Classical Heisenberg spins on the rectangular lattice, with J₁, J₂, J₃ and J₅

The infinite rectangular lattice consists of the integer points (x, y), with metric R² = x² + 2y². Each site has a classical unit vector S in three dimensions, and H = Σ J Sᵢ·Sⱼ, counting each pair once, with couplings labelled by symmetry class.

class | R² | example | pairs per site
1 | 1 | (0,0) to (1,0) | 1
2 | 2 | (0,0) to (0,1) | 1
3 | 3 | (0,0) to (1,1) | 2
5 | 6 | (0,0) to (2,1) | 2

Bound the ground-state energy per site, E₀, for (J₁, J₂, J₃, J₅) = (3, 3, −2, −1), (−3, 1, 2, −1), (8, 1, 2, 8) and (6, 2, 1, −1).

Decimal bounds are rounded outwards (lower ones down, upper ones up). The field that saturates the spins is rounded up, and gaps come from the printed bounds.

The Luttinger–Tisza method relaxes |S| = 1 on every site to ⟨|S|²⟩ = 1 on average. The energy is then a quadratic form in Fourier modes, so E₀ ≥ min λ(k), where λ is Λ = ½ Σ J e^(ik·r), summed over the separations r. Here k·r = ux + vy.
Λ = J₁ cos u + J₂ cos v + 2J₃ cos u cos v + 2J₅ cos 2u cos v

Symmetric points of the zone give:
k₁ = (0°, 0°): J₁ + J₂ + 2J₃ + 2J₅
k₂ = (180°, 0°): J₂ + 2J₅ − J₁ − 2J₃
k₃ = (0°, 180°): J₁ − J₂ − 2J₃ − 2J₅
k₄ = (180°, 180°): 2J₃ − J₁ − J₂ − 2J₅

For (3, 3, −2, −1), in terms of each class's mean C = ⟨Sᵢ·Sⱼ⟩, the energy per site is E = 3C₁ + 3C₂ − 4C₃ − 2C₅ ≥ −12. A squared sum of the spins a, b, c, … of a cluster is never negative, and averaging it over the cluster's symmetry images constrains these means. Brackets give the classes of its pairs. Elaborate squares can do better than simple ones, but are listed only where they match the best bound from λ.
On the triangle a (0,0), b (1,0), c (2,1) [ab in class 1; bc in 3; ac in 5], ⟨|a + 2b − c|²⟩ = 6 + 4C₁ − 4C₃ − 2C₅, so L₁ = 3 + 2C₁ − 2C₃ − C₅ ≥ 0.
On the rectangle a (0,0), b (1,0), c (0,1), d (1,1) [ab, cd in 1; ac, bd in 2; ad, bc in 3], ⟨|a − b + c − d|²⟩ = 4 − 4C₁ + 4C₂ − 4C₃, so L₂ = 1 − C₁ + C₂ − C₃ ≥ 0.
On the sites of L₁, L₃ = ⟨|a + b − c|²⟩ = 3 + 2C₁ − 2C₃ − 2C₅ ≥ 0. So E + 33/4 = (3/2)L₁ + (1/2)L₂ + (1/4)L₃ + (5/2)(1 + C₂) ≥ 0.
In floating point, λ = 0, 2, 6, −8 at the symmetric points. A numerical search suggests the line k = (q, 180°). Along it, with t = cos q, λ = 4t² + 7t − 5, which is least at t = −7/8, where it is −129/16. The least found is −8.0625, at k = (151°, 180°). A grid of N steps along each reciprocal period misses at most B(2π/N)²/8, where B sums bounds on Λ's second derivatives in those phases. With B = 24, the grids N = 8, 64, 8192 (refined only where needed, in interval arithmetic) have the least λ = −8, −8.0623, −8.0625, and so prove E₀ ≥ −9.9, −8.092, −8.0626.
Coplanar spins at azimuth k·r on the site at r, with k = (151°, 180°), all at polar angle 90° (as whenever none is given), have C = (−0.8746, −1, 0.8746, −0.5299) and E ≤ −8.0624. So −8.0626 ≤ E₀ ≤ −8.0624. Relative to the size of the upper bound, the gaps were 49% (bonds), 2.3% (squares) and 0.0025% (Luttinger–Tisza, all from the grid and rounding). The lower bound used only ⟨|S|²⟩ = 1, so it holds for every mode. The uniform mode has eigenvalue 0, so at magnetization M, E ≥ −8.0626 + 8.0626M², and a field h ≥ 16.13, which adds −hM, saturates the spins.

For (−3, 1, 2, −1), E = −3C₁ + C₂ + 4C₃ − 2C₅ ≥ −10.
On the sites of L₁, ⟨|2b + c − a|²⟩ = 6 − 4C₁ + 4C₃ − 2C₅, so L₄ = 3 − 2C₁ + 2C₃ − C₅ ≥ 0.
On the sites of L₂, ⟨|a + b + c + d|²⟩ = 4 + 4C₁ + 4C₂ + 4C₃, so L₅ = 1 + C₁ + C₂ + C₃ ≥ 0.
On the sites of L₁, L₆ = ⟨|b + c − a|²⟩ = 3 − 2C₁ + 2C₃ − 2C₅ ≥ 0. So E + 25/4 = (3/2)L₄ + (1/2)L₅ + (1/4)L₆ + (1/2)(1 + C₂) ≥ 0.
Here λ = 0, −2, −6, 8 at the symmetric points. A numerical search suggests the line k = (q, 180°). Along it, with t = cos q, λ = 4t² − 7t − 3, which is least at t = 7/8, where it is −97/16. The least found is −6.0625, at k = (29°, 180°). With B = 22, the grids N = 8, 64, 8192 have the least λ = −6, −6.0623, −6.0625, and so prove E₀ ≥ −7.7, −6.089, −6.0626.
Coplanar spins with k = (29°, 180°) have C = (0.8746, −1, −0.8746, −0.5299) and E ≤ −6.0624. So −6.0626 ≤ E₀ ≤ −6.0624. The gaps were 65% (bonds), 3.1% (squares) and 0.0033% (Luttinger–Tisza, all from the grid and rounding).

For (8, 1, 2, 8), E = 8C₁ + C₂ + 4C₃ + 16C₅ ≥ −29.
On the sites of L₁, ⟨|2a + b + c|²⟩ = 6 + 4C₁ + 2C₃ + 4C₅, so L₇ = 3 + 2C₁ + C₃ + 2C₅ ≥ 0. So E + 21 = L₅ + 3L₇ + (1 + C₁) + 10(1 + C₅) ≥ 0.
Here λ = 29, 5, −13, −21 at the symmetric points. The least found is −21, at k₄.
Collinear spins with k = (180°, 180°) have C = (−1, −1, 1, −1) and E = −21. So E₀ = −21. The gaps were 38% (bonds) and 0 (squares).

For (6, 2, 1, −1), E = 6C₁ + 2C₂ + 2C₃ − 2C₅ ≥ −12. Better, E + 8 = 2L₅ + 4(1 + C₁) + 2(1 − C₅) ≥ 0.
Here λ = 8, −8, 4, −4 at the symmetric points. The least found is −8, at k₂.
Collinear spins with k = (180°, 0°) have C = (−1, 1, −1, 1) and E = −8. So E₀ = −8. The gaps were 50% (bonds) and 0 (squares).